Using the spin of an open shell in a 2-RDM bound: 5 electrons in 5 orbitals of H₃C···CH₃···CH₂CH=CH₂ with C1 1.75 Å from C5 and 2.21 Å from C9

The reacting complex H₃C···CH₃···CH₂CH=CH₂, with C1 1.75 Å from C5 and 2.21 Å from C9, in a straight line. Bond lengths in Å: C5–H7 1.08. We keep 5 electrons in 5 localized ROHF/6-31G orbitals of the doublet, and freeze the other 36. Filled in the mean field: 1 = σ(C5–H7), 2 = σ(C1–C5). Half filled: 3 = sp(C9). Empty: 4 = σ*(C1–C5), 5 = σ*(C5–H7).

H = Σ h_pq E_pq + ½ Σ (pq|rs)(E_pq E_rs − δ_qr E_ps), where E_pq = a_p†a_q + b_p†b_q, and a and b annihilate up and down electrons. Our bounds are for this finite model, defined by these rounded integrals, with h_pq = h_qp, (pq|rs) = (qp|rs) = (rs|pq) and all others zero. Repulsion integrals under 8 were replaced by their mean field. All energies are in millihartree.
h11 = −2216, h22 = −2060, h33 = −1074, h44 = −1433, h55 = −1340, h12 = −128, h13 = −9, h14 = 45, h15 = −161, h23 = −110, h24 = 137, h25 = −38, h34 = 175, h35 = −18, h45 = 25
(11|11) = 684, (11|22) = 376, (11|33) = 150, (11|44) = 375, (11|55) = 633, (22|22) = 570, (22|33) = 224, (22|44) = 544, (22|55) = 381, (33|33) = 522, (33|44) = 243, (33|55) = 150, (44|44) = 565, (44|55) = 381, (55|55) = 635
(12|12) = 17, (14|14) = 18, (15|15) = 157, (23|23) = 25, (24|24) = 146, (25|25) = 17, (34|34) = 25, (45|45) = 18
(11|12) = 17, (11|23) = 55, (11|24) = −97, (11|25) = 24, (11|34) = −53, (11|35) = 8, (11|45) = −11, (22|12) = 22, (22|14) = −26, (22|15) = 81, (22|23) = 59, (22|34) = −47, (33|13) = 9, (33|15) = 13, (33|23) = −58, (33|24) = 29, (33|34) = 63, (44|12) = 15, (44|14) = −22, (44|15) = 85, (44|23) = 49, (44|24) = 27, (44|34) = −41, (55|12) = 11, (55|15) = −12, (55|23) = 56, (55|24) = −102, (55|25) = 16, (55|34) = −55
(12|14) = −16, (12|15) = 9, (12|24) = −8, (12|25) = 14, (12|45) = −14, (14|25) = −13, (14|45) = 15, (15|23) = 17, (15|24) = −39, (15|34) = −17, (23|24) = −26, (23|34) = −23, (24|34) = 27, (25|45) = −16

How cheaply can we narrow the window on the energy E of the lowest doublet, and how much comes from its spin alone? The variational 2-RDM (two-electron reduced density matrix) lower bound, or bootstrap, is a semidefinite program. Its unknowns are the one- and two-body moments (expectation values), and it minimizes ⟨H⟩ under conditions that the true state meets. The moments that it finds, the minimizer, need not be those of any state. They can be taken real, and averaged over spin rotations. For an open shell, averaging over rotations makes the program smaller but the bound weaker. We start with the sum rules ⟨N⟩ = 5, ⟨E_pq N⟩ = 5⟨E_pq⟩ and ⟨S²⟩ = ¾, and with ⟨O†O⟩ ≥ 0 for every O that removes two electrons (the P condition), adds two (Q) or moves one (G). Our plan from the start is to take the state with Sz = S in place of the average over rotations. In the first step we compare that with some cheap conditions, and then we set a target for the gap. At each later step we try further conditions, going on to larger ones, up to a limit, if none gains much. We shortlist them by their results, and from that list keep the cheapest that meets the target, or else the cheapest that gains at least two thirds as much as the best.

For orbital 1, say, α1 = a1†a1, β1 = b1†b1, α1′ = 1 − α1, n1 = E11, m1 = 2 − n1, q1 = n1 − 1, S1 is its spin, and s1 and d1 project on single and double occupation. A configuration lists the number of electrons in each orbital. The upper bound comes from a trial state, here the lowest doublet eigenvector, at −6216.547. Its main configurations, with their weights rounded down, are 22100 97.1%, 20120 1.3%, 02102 0.77%, 21110 0.35%, 11111 0.13%, 20210 0.08%. Numbers are computed in floating point unless they are called proved. Proved bounds are rounded outwards. Unproved energies and gains can be off by 1 in their last digit, as we round them so that they add up. Working uses the printed numbers, an expectation value given without working uses the unrounded moments, and a 0 may be a small number rounded.

Step 1. P, Q and G give −6219.371, which leaves a gap of 2.824. We show a few of the moments, rounded, in units of 10⁻⁴. We mostly pick ones that differ a lot from the trial state's, or that a test below depends on.
moment | meaning | trial state | minimizer
S1·S3 | spin correlation of σ(C5–H7) and sp(C9) | 0 | 42
S2·S3 | spin correlation of σ(C1–C5) and sp(C9) | −14 | −43
S2·S5 | spin correlation of σ(C1–C5) and σ*(C5–H7) | 3 | 10
S3·S4 | spin correlation of sp(C9) and σ*(C1–C5) | −22 | −58
S3·S5 | spin correlation of sp(C9) and σ*(C5–H7) | 0 | 46
E51² | a pair from σ(C5–H7) to σ*(C5–H7) | −1775 | −1859
E51E42 | electrons from σ(C5–H7) to σ*(C5–H7) and from σ(C1–C5) to σ*(C1–C5) | 578 | 749
Against the trial state, the minimizer changes the terms of H that move no electrons by +4.10. Among the others, it saves most on moving two electrons from σ(C5–H7) and σ(C1–C5) to σ*(C1–C5) and σ*(C5–H7) (−1.45), then a pair from σ(C5–H7) to σ*(C5–H7) (−1.32), then a pair from σ(C1–C5) to σ*(C1–C5) (−1.24).

In this step we search separately for inequalities that involve the total spin, and reserve up to two numbered tests for them, even if other kinds of test promise more. To find the other numbered tests, we scan thousands of simple inequalities and equations at the minimizer, and pick a few that it breaks, favouring short ones with a large estimated gain.

(1) While σ*(C5–H7) holds one electron, the other orbitals have spin 0 or 1, to make ½ in all. Then S5·S = ½(S² + S5² − (S − S5)²) is ¾ or −¼. So S5·S ≤ ¾ s5.
⟨S5·S⟩ = ⟨¾ s5 + S1·S5 + S2·S5 + S3·S5 + S4·S5⟩ = ¾(18) + (−12) + 10 + 46 + (−3) = 54.5
⟨¾ s5 − S5·S⟩ = ¾(18) − 54.5 = −41, which is impossible. The trial state gives 12.5.

(2) Let T = S1 + S5, the spin of σ(C5–H7) and σ*(C5–H7), and R = S − T. They must couple to spin ½, so T·S = ½(S² + T² − R²) is 0 if T² = 0, and otherwise has these ranges: T² = ¾, −¼ to ¾; T² = 2, −½ to 1. So T² − T·S ≥ 0.
⟨T·R⟩ = ⟨S1·S2 + S1·S3 + S1·S4 + S2·S5 + S3·S5 + S4·S5⟩ = −11 + 42 + 3 + 10 + 46 + (−3) = 87
With T·S = T² + T·R, ⟨T² − T·S⟩ = ⟨−T·R⟩ = −87, which is impossible. The trial state gives 10.7.

(3) An odd number of electrons in sp(C9) leaves a net spin. With Y = q3 and T = 2 S1 − S3 + 2 S5, Y + 2Tz is odd, so its square is at least 1, and averaging over rotations gives 3Y² + 4T² ≥ 3.
⟨Y²⟩ = ⟨1 − s3⟩ = 10000 − 9959 = 41
⟨T²⟩ = ⟨3 s1 + ¾ s3 + 3 s5 − 4 S1·S3 + 8 S1·S5 − 4 S3·S5⟩ = 3(20) + ¾(9959) + 3(18) − 4(42) + 8(−12) − 4(46) ≈ 7135
⟨3Y² + 4T² − 3⟩ = 3(41) + 4(7135) − 30000 = −1337, which is impossible. The trial state gives 182.

Erdahl's T1 condition is ⟨O†O + OO†⟩ ≥ 0 for any sum O of products of three annihilators. The three-body terms cancel. T2 is like T1, but for products of a creator followed by two annihilators. Braces limit O to some orbitals. Three sets in braces give the orbitals for each of O's three factors. Doublet or quartet limits O to that spin.
A condition's cost is its number of Lagrange multipliers: one for an equation or inequality, and r(r + 1)/2 for each spin block with r rows, which makes 1000 for P, Q and G. Its least eigenvalue is that of its matrix at the current minimizer, in the moments' units, with a row for each distinct product of operators. Its gain is the rise in the bound when we add it and solve again.
Instead of averaging over rotations, we can take the member |ψ⟩ of the multiplet with Sz = S. Its up and down moments are then separate unknowns, the sum rules say that N↑ − 3, N↓ − 2 and S₊ = Σ a_p†b_p annihilate it, and each block has one change in Sz instead of one spin.
To search for good orbitals for a type of condition, we estimate the gains of many choices, solve with up to three of the most promising, and list the best. Other candidates may just take the orbitals of a numbered test. In all we solve with 13 conditions, and list 10.
condition | cost | least eigenvalue | gain
(3) alone | 1 | – | 0.283
(2) alone | 1 | – | 0.278
(1) for every choice of orbitals | 5 | – | 0.184
(2) for every choice of orbitals | 10 | – | 0.288
(3) for every choice of orbitals | 30 | – | 0.283
quartet T2 on {2,3,4} | 45 | −41 | 0.632
quartet T1 | 55 | −31 | 0.391
T2 on {2,3,4}†{3}{2,3,4} | 141 | −39 | 0.660
T1 on {1,5}{4,5}{2,3,4,5} | 238 | −61 | 1.252
P, Q and G for Sz = S | 2795 | – | 1.505
Taking Sz = S gains most in this table, but we put a low cap on the others' cost. Adding all of T1 instead would gain 2.584 at a cost of 875. As planned, we take Sz = S from now on, and the gap falls to 1.319. We set a target of 0.1.

Step 2. The unit is now 10⁻⁵.
moment | meaning | trial state | minimizer
d5 | σ*(C5–H7) doubly occupied | 804 | 880
m2n5 | holes in σ(C1–C5) times electrons in σ*(C5–H7) | 242 | 644
n4n5 | electrons in σ*(C1–C5) times electrons in σ*(C5–H7) | 212 | 633
α2 − β2 | spin density of σ(C1–C5) | 395 | 423
α3 − β3 | spin density of sp(C9) | 99294 | 99233

The negative eigenvalues of the whole T1 matrix, over spin orbitals, add up to −1713 in those units, with most weight on products of the orbitals 145 (14%), 125 (13%), 245 (11%) and 124 (11%). Those of T2 add up to −8957, led by 2†15 (6%), 4†15 (6%), 5†15 (5%) and 1†15 (5%).

(4) This tests the amplitude for moving two electrons from σ(C5–H7) and σ*(C1–C5) to σ(C1–C5) and σ*(C5–H7) with the T1 operators u = b1a2b5, v = a2b2b4 and w = a1b1b4, writing (u,v) for ⟨u†v + vu†⟩.
(u,u) = ⟨β1α2β5 + β1′α2′β5′⟩ = ⟨β5 + β1′α2′ − β1′β5 − α2′β5⟩ = 931 + 158 − 927 − 145 = 17
(v,v) = ⟨α2β2β4 + α2′β2′β4′⟩ = ⟨β4 + α2′β2′ − α2′β4 − β2′β4⟩ = 1611 + 1488 − 1414 − 1605 = 80
(w,w) = ⟨α1β1β4 + α1′β1′β4′⟩ = ⟨β4 + α1′β1′ − α1′β4 − β1′β4⟩ = 1611 + 876 − 137 − 125 = 2225
(u,v) = ⟨−b1†b5†b4b2⟩ = −3
(u,w) = ⟨−a2†b5†b4a1⟩ = −358
(v,w) = ⟨a2†b2†b1a1⟩ = 306
For O = 5u − 2v + w, (O,O) = 25(17) + 4(80) + 2225 − 20(−3) + 10(−358) − 4(306) = −1774, which is impossible. The trial state gives 833. Mixing in 1774/2607 ≈ 68% of the trial state would repair it, so alone it can close at most that much of the gap.

(5) The spin of σ(C1–C5) can couple to σ*(C5–H7) only while that holds one electron, and S2·S5 is −¾ in a singlet and ¼ in a triplet. So S2·S5 ≤ ¼ s5.
⟨¼ s5 − S2·S5⟩ = ¼(114) − 56 = −27.5, which is impossible. The trial state gives 10.4. So alone it can close at most 27.5/37.9 ≈ 73% of the gap.

We can ask that a few orbitals have a positive reduced density matrix, with only the electron numbers and spins that the other orbitals can complete. Its higher moments are new unknowns, shared with any other condition on those orbitals. Spin-resolved P, Q and G count only the part of O|ψ⟩ whose spin equals its Sz = M ≥ 0. With O′ = [S₊, O] and O″ = [S₊, O′], its squared norm is ⟨O†O⟩ − ⟨O′†O′⟩/(2M + 2) + ⟨O″†O″⟩/(2(2M + 2)(2M + 3)). The quadrupole sum rules say that all two-body operators of spin 2 have zero expectation in a doublet.
We solve with 15 conditions, and list 11.
condition | cost | least eigenvalue | gain
(4) alone | 1 | – | 0.157
(5) alone | 1 | – | 0.009
density matrix of {2,5} | 26 | – | 0.010
quadrupole sum rules | 55 | – | 0.032
T1 on {1,2,5} | 92 | −44 | 0.180
T2 on {2,4}†{1,5}{1,5} | 116 | −86 | 0.334
T2 on {2,5} | 116 | −27 | 0.004
T1 on {1,2}{1,2}{4,5} | 116 | −94 | 0.466
spin-resolved P | 380 | −5.7 | 0.005
spin-resolved Q | 380 | −4.8 | 0.004
spin-resolved G | 1600 | −45 | 0.086
We keep T1 on {1,2}{1,2}{4,5}, and the gap falls to 0.853.

Step 3.
moment | meaning | trial state | minimizer
m1m2 | holes in σ(C5–H7) times holes in σ(C1–C5) | 229 | 662
m2n5 | holes in σ(C1–C5) times electrons in σ*(C5–H7) | 242 | 631
α2 − β2 | spin density of σ(C1–C5) | 395 | 446
α3 − β3 | spin density of sp(C9) | 99294 | 99155
E41E52 | electrons from σ(C5–H7) to σ*(C1–C5) and from σ(C1–C5) to σ*(C5–H7) | 914 | 1924

The negative eigenvalues of T1 add up to −1829, led by 145 (15%), 245 (13%), 125 (8%) and 124 (8%). Those of T2 add up to −8900, led by 1†15 (5%), 4†24 (5%), 2†15 (4%) and 1†24 (4%).

(6) In a doublet, the spins of sp(C9) and σ*(C5–H7) are correlated equally along every axis, since 3 S3z S5z − S3·S5 has spin 2, which can't couple ½ to ½.
⟨3 S3z S5z − S3·S5⟩ = ⟨½ α3α5 − ½ β3α5 − ½ α3β5 + a3†b5†b3a5 + ½ β3β5⟩ = ½(855) − ½(145) − ½(853) + 9 + ½(70) = −27.5, which is impossible.

(7) X = β1′ + α3 − α2′ − β5 takes integer values, so X(X − 1) ≥ 0.
⟨½X(X − 1)⟩ = ⟨α2′ + β5 − β1′α2′ + β1′α3 − β1′β5 − α2′α3 + α2′β5 − α3β5⟩ = 1562 + 904 − 151 + 855 − 888 − 1545 + 100 − 853 = −16, which is impossible. The trial state gives 14.3. So alone it can close at most 16/30.3 ≈ 53% of the gap.

T2′ extends T2 by letting each of its two squares add its own single annihilators, on any of the same orbitals, to O.
We solve with 19 conditions, and list 12. From a long list like this one we also drop some at random, but never the best of all.
condition | cost | least eigenvalue | gain
(7) alone | 1 | – | 0.008
density matrix of {1,4} | 26 | – | 0.005
quadrupole sum rules | 55 | – | 0.033
T1 on {1,4,5} | 92 | −41 | 0.084
T2 on {2,4}†{1,5}{1,5} | 116 | −68 | 0.116
T2 on {2,3,4}†{1}{1,5} | 168 | −63 | 0.095
T2′ on {1,4} | 216 | −12 | 0.000
spin-resolved P | 380 | −13 | 0.012
spin-resolved Q | 380 | −13 | 0.011
T2 on {2,3,4,5}†{1,5}{1,5} | 440 | −73 | 0.164
density matrices of {1,2,4}, {1,2,5} and {1,4,5} | 615 | – | 0.387
spin-resolved G | 1600 | −49 | 0.050
We keep the density matrices of {1,2,4}, {1,2,5} and {1,4,5}, and the gap falls to 0.466.

Step 4. The unit is now 10⁻⁴.
moment | meaning | trial state | minimizer
m1n4 | holes in σ(C5–H7) times electrons in σ*(C1–C5) | 26 | 45
n4n5 | electrons in σ*(C1–C5) times electrons in σ*(C5–H7) | 21 | 39
α3 − β3 | spin density of sp(C9) | 9929 | 9923
α5 − β5 | spin density of σ*(C5–H7) | 0 | 3
E41E52 | electrons from σ(C5–H7) to σ*(C1–C5) and from σ(C1–C5) to σ*(C5–H7) | 91 | 161
Against the trial state, the minimizer changes the terms of H that move no electrons by +1.00. Among the others, it saves most on moving two electrons from σ(C5–H7) and σ(C1–C5) to σ*(C1–C5) and σ*(C5–H7) (−0.35), then a pair from σ(C1–C5) to σ*(C1–C5) (−0.22), then an electron from σ(C1–C5) to σ*(C1–C5) (−0.16).

The negative eigenvalues of T1 add up to −90, led by 145 (14%), 124 (14%), 245 (13%) and 125 (11%). Those of T2 add up to −416, led by 4†24 (5%), 5†15 (5%), 5†24 (5%) and 1†15 (4%).

(8) This tests the amplitude for moving two electrons from σ(C5–H7) and σ*(C1–C5) to σ(C1–C5) and σ*(C5–H7) with the T1 operators u = a1a4b5, v = a1b4a5, w = b1a4a5 and x = a2a5b5.
(u,u) = ⟨α1α4β5 + α1′α4′β5′⟩ = ⟨α1′ − α1′α4 − α1′β5 + α4β5⟩ = 92 − 11 − 83 + 12 = 10
(v,v) = ⟨α1β4α5 + α1′β4′α5′⟩ = ⟨α1′ − α1′β4 − α1′α5 + β4α5⟩ = 92 − 10 − 89 + 11 = 4
(w,w) = ⟨β1α4α5 + β1′α4′α5′⟩ = ⟨β1′ − β1′α4 − β1′α5 + α4α5⟩ = 94 − 14 − 85 + 10 = 5
(x,x) = ⟨α2α5β5 + α2′α5′β5′⟩ = ⟨α2′ − α2′α5 − α2′β5 + α5β5⟩ = 155 − 9 − 8 + 83 = 221
(u,v) = ⟨−a4†b5†b4a5⟩ = −4
(u,w) = ⟨−a1†b5†b1a5⟩ = −6
(u,x) = ⟨a2†a5†a4a1⟩ = 49
(v,w) = ⟨−a1†b4†b1a4⟩ = 2
(v,x) = ⟨−a2†b5†b4a1⟩ = −31
(w,x) = ⟨a2†b5†b1a4⟩ = −19
For O = 7u − 5v + 2w − 2x, (O,O) = 49(10) + 25(4) + 4(5) + 4(221) − 70(−4) + 28(−6) − 28(49) − 20(2) + 20(−31) − 8(−19) = −274, which is impossible. The trial state gives 74. So alone it can close at most 274/348 ≈ 79% of the gap.

We solve with 17 conditions, and list 12.
condition | cost | least eigenvalue | gain
(8) alone | 1 | – | 0.041
quadrupole sum rules | 55 | – | 0.021
T1 on {5}{1,2}{4,5} | 78 | −3.8 | 0.080
T1 on {3,4,5} | 92 | −0.80 | 0.005
T2 on {2,3,4}†{1}{5} | 102 | −0.31 | 0.001
T2 on {1,2} | 116 | 3.5 | 0.000
density matrix of {2,3,4} | 205 | – | 0.093
spin-resolved P | 380 | −0.47 | 0.005
spin-resolved Q | 380 | −1.1 | 0.008
T1 on {1,2,4,5} | 620 | −6.7 | 0.185
T2 on {2,4,5}†{1,2}{1,5} | 1020 | −3.3 | 0.054
spin-resolved G | 1600 | −1.8 | 0.032
We keep T1 on {1,2,4,5}, and the gap falls to 0.281.

Step 5. The unit is now 10⁻⁵.
moment | meaning | trial state | minimizer
m1m2 | holes in σ(C5–H7) times holes in σ(C1–C5) | 229 | 315
n4n5 | electrons in σ*(C1–C5) times electrons in σ*(C5–H7) | 212 | 304
α1 − β1 | spin density of σ(C5–H7) | 9 | 28
α3 − β3 | spin density of sp(C9) | 99294 | 99252
E41E52 | electrons from σ(C5–H7) to σ*(C1–C5) and from σ(C1–C5) to σ*(C5–H7) | 914 | 1216

The negative eigenvalues of T1 add up to −549, led by 124 (13%), 245 (12%), 125 (8%) and 135 (8%). Those of T2 add up to −2634, led by 4†24 (5%), 2†24 (4%), 5†24 (4%) and 5†15 (4%).

(9) In a doublet, the spins of sp(C9) and σ*(C1–C5) are correlated equally along every axis, since S3·S4 − 3 S3z S4z has spin 2, which can't couple ½ to ½.
⟨S3·S4 − 3 S3z S4z⟩ = ⟨−½ α3α4 + ½ β3α4 + ½ α3β4 − a3†b4†b3a4 − ½ β3β4⟩ = −½(1522) + ½(337) + ½(1494) − 151 − ½(17) = −5, which is impossible.

We solve with 19 conditions, and list 12.
condition | cost | least eigenvalue | gain
quadrupole sum rules | 55 | – | 0.016
T2 on {1,2} | 116 | 41 | 0.000
density matrix of {2,3,4} | 205 | – | 0.073
T2′ on {1,2} | 216 | 41 | 0.000
spin-resolved Q | 380 | −8.3 | 0.005
spin-resolved P | 380 | −5.6 | 0.004
T1 on {1,2,3,4} | 620 | −18 | 0.087
T2 on {2,3,4}†{2,3}{3,4} | 1020 | −10 | 0.020
spin-resolved G | 1600 | −18 | 0.026
T2′ on {2,3,4} | 1896 | −14 | 0.028
T2′ on {1,2,3,4}†{4}{1,2,3,4} | 2508 | −11 | 0.016
all of T1 | 2660 | −48 | 0.231
We keep all of T1, and the gap falls to 0.050.

That meets the target. All three spin-resolved conditions and the quadrupole sum rules, in place of our additions, would leave 1.205. Leaving out each addition in turn would lose 0.000, 0.004, 0.000 and 0.231. So T1 on {1,2,4,5}, the costliest that the target can spare, could now be dropped, which would save 620 and leave a gap of 0.050. For comparison, P, Q and G for Sz = S would leave 0.054 with all of T1 at a cost of 2660, or 0.007 with all of T2′ at a cost of 36960.

For the conditions that we kept, the Lagrange multipliers write H as a constant plus terms with nonnegative expectation values (a sum-of-squares certificate, too long to print). Rounding them and the trial state, checking in exact arithmetic and rounding the result outwards proves −6216.597 ≤ E ≤ −6216.546.
Evaluating the certificate in the trial state shows where the remaining gap is, rounded so as to add up: 0.003 in P, 0.005 in Q, 0.028 in G, 0.004 in the density matrices of {1,2,4}, {1,2,5} and {1,4,5} and 0.010 in all of T1. The other conditions have under 0.001 each.